Exact dimer ground states of a spin-½ chain with one dimer and a lone spin per cell

Each cell n ∈ ℤ has spins aₙ, bₙ and cₙ of length ½ (ħ = 1), in that order. With Tₙ = aₙ + bₙ,

H = D + λV, D = Σₙ 0.5 Tₙ², V = Σₙ [bₙ·Tₙ₊₁ + 2 cₙ·Tₙ + bₙ₊₁·Tₙ].

Singlets on these dimers have energy 0. Bracket the range −λ₋ ≤ λ ≤ λ₊ in which no state is lower.

Bounds are rounded outwards (lower ones down, upper ones up). Percentages come from the printed bounds.

If C is a spin, or a sum of spins, outside a dimer of total spin T, and has length at most ℓ, then −r T²/2 ≤ C·T ≤ ℓ T²/2, with r = 1 for ℓ = ½ and ℓ + 1 otherwise, the triplet being the worst case. H ≥ 0 as long as each dimer's term in D pays for its terms in λV.

For λ > 0, the terms of V, grouped by dimer, obey (bₙ₋₁ + cₙ + bₙ₊₁)·Tₙ + cₙ·Tₙ ≥ −(5/2 + 1) Tₙ²/2, so λ₊ ≥ 2/7.

Any state with ⟨λV⟩ < 0 wins once |λ| > ⟨D⟩/|⟨V⟩|. Trial states that gained little or nothing are left out. As a product state that repeats every two cells, couple a₁ with c₁ to a singlet, so that ⟨a₁·c₁⟩ = −3/4; likewise b₁ with b₂; likewise a₂ with c₂. Per cell this has ⟨D⟩ = 3/4 and ⟨V⟩ = −9/4, so λ₊ ≤ 1/3. The best state of a finite run, with singlets and unpolarized lone spins elsewhere, gives λ₊ ≤ 0.3264 on a₁…b₃ (total spin 0), 0.3207 on a₁…c₃ (½), 0.3170 on a₁…b₄ (½) and 0.3140 on a₁…c₄ (0). Matrix-product states of bond dimension χ give λ₊ ≤ 0.7596/2.4742 ≤ 0.3071 (χ = 8) and 0.7040/2.3017 ≤ 0.3059 (χ = 16). Sharing each term among its copies in a cluster, equally or optimally, gives these lower bounds on λ₊:

best cluster tried of each length | equal shares | optimized | short of 0.3059 by | time
a₁…b₂ | 0.216 | 0.2499 | 18% | 0.01 s
a₁…c₂ | 0.2499 | 0.2499 | 18% | 0.02 s
b₁…b₃ | 0.187 | 0.292 | 4.5% | 0.02 s
a₁…b₃ | 0.217 | 0.292 | 4.5% | 0.03 s
a₁…c₃ | 0.270 | 0.292 | 4.5% | 0.06 s
b₁…b₄ | 0.2219 | 0.294 | 3.9% | 0.1 s
a₁…b₄ | 0.237 | 0.294 | 3.9% | 0.6 s
a₁…c₄ | 0.277 | 0.294 | 3.9% | 3 s

So 0.294 ≤ λ₊ ≤ 0.3059. The lower bound comes from the row b₁…b₄, and the upper from the state with χ = 16, by separate certificates that are not printed.

For λ < 0, the terms of −V, grouped by dimer, obey −(bₙ₋₁ + cₙ + bₙ₊₁)·Tₙ − cₙ·Tₙ ≥ −(3/2 + 1/2) Tₙ²/2, so λ₋ ≥ 1/2.

As a product state that repeats every cell, point a₁, b₁, c₁ up. Per cell this has ⟨D⟩ = 1 and ⟨V⟩ = 2, so λ₋ ≤ 1/2. So λ₋ = 1/2 exactly.